He⁺ in a spherical cavity with a Neumann wall: Temple and Lehmann bounds

In atomic units, H = −½∇² − 2/r acts in the 3D continuum region r < 1.5, with ∂ψ/∂r = 0 at r = 1.5. Enclose E, the lowest level with ℓ = 1. Levels are counted within that sector.

Bounds, including intermediate ones, are rounded outwards (lower ones down, upper ones up). Gaps and percentages come from the printed numbers.

If E < ρ ≤ E₂, the second level, then (H − E)(H − ρ) ≥ 0. That gives Temple's E ≥ ⟨H⟩ − variance/(ρ − ⟨H⟩) whenever ⟨H⟩ < ρ. A polynomial with one node whose local energy Hψ/ψ is proved to exceed 4.92 shows that E₂ does too. Rounding down, take ρ = 4.9.

Put r = 1.5x and write the radial function as r f(x). On 0 < x < 1,
  Hf = [−2x f″ − 8f′ − 12f]/(9x).
The measure is x⁴ dx, and f needs f′(1) = −f(1). The first three basis functions are
  f₁ = 2 − x,  Hf₁ = −(16/9)/x + 4/3
  f₂ = 3x − 2x²,  Hf₂ = −(8/3)/x + 4/9 + (8/3)x
  f₃ = 4x² − 3x³,  Hf₃ = −80/9 + (20/3)x + 4x²
i, j | ⟨fᵢ, fⱼ⟩ | ⟨fᵢ, Hfⱼ⟩ | ⟨Hfᵢ, Hfⱼ⟩
1, 1 | 29/105 | −2/9 | 272/1215
1, 2 | 1/4 | −178/945 | 104/405
2, 2 | 29/126 | −44/315 | 1088/2835
1, 3 | 19/84 | −61/378 | 152/567
2, 3 | 19/90 | −13/126 | 268/567
3, 3 | 97/495 | −2/35 | 388/567

Alone, f₁ has ⟨H⟩ = −70/87 ≈ −0.80460 and variance 0.1632. Subtracting 0.1632/5.705 ≈ 0.02861 gives E ≥ −0.8333.
The 2×2 secular equation 15255ε² − 63648ε − 63424 = 0 has roots −0.83097 and 5.0033 (rounded up), so E ≤ −0.83097. Lehmann's vector, which maximizes the Temple bound, is near
  f = 3f₁ − f₂ = 6 − 6x + 2x²,
  Hf = −(8/3)/x + 32/9 − (8/3)x,
with ⟨H⟩ = −318/383 ≈ −0.83029 and variance 0.01616. Subtracting 0.01616/5.730 ≈ 0.00282 gives E ≥ −0.83311.
The 3×3 secular equation 2601ε³ − 52146ε² + 159880ε + 170544 = 0 has roots −0.83171, 4.9483 and 15.932 (rounded up), so E ≤ −0.83171. Lehmann's vector is near
  f = 20f₁ − 13f₂ + 3f₃ = 40 − 59x + 38x² − 9x³,
  Hf = −(8/9)/x − 52/9 − (44/3)x + 12x²,
with ⟨H⟩ ≈ −0.829222 and variance 0.014455. Subtracting 0.014455/5.7292 ≈ 0.002523 gives E ≥ −0.83175.

More polynomials close the gap, which is given relative to Δ = E₂ − E ≈ 5.76:
functions | Ritz upper | Temple with Ritz's vector | Lehmann lower | gap/Δ | seconds
1 | −0.804 | −0.834 | −0.834 | 0.0052 | 0.001
2 | −0.8309 | −0.8334 | −0.8329 | 3.5e-4 | 0.002
3 | −0.831718 | −0.831806 | −0.831743 | 4.3e-6 | 0.003
4 | −0.8317315 | −0.8317332 | −0.8317329 | 2.4e-7 | 0.004
6 | −0.83173172161 | −0.83173172177 | −0.83173172174 | 2.3e-11 | 0.006

At ρ = 4.9, raising the lower bound from −0.831743 to −0.83173172174 closes 45% of the 3-function gap.

The sector's lowest level of H + g/r is concave in g, with slope ⟨1/r⟩. Local-energy bounds put it above −0.73942 at g = 0.1, above −0.92439 at g = −0.1 and below −0.83173 at g = 0. The two chords give 0.9231 ≤ ⟨1/r⟩ ≤ 0.9266.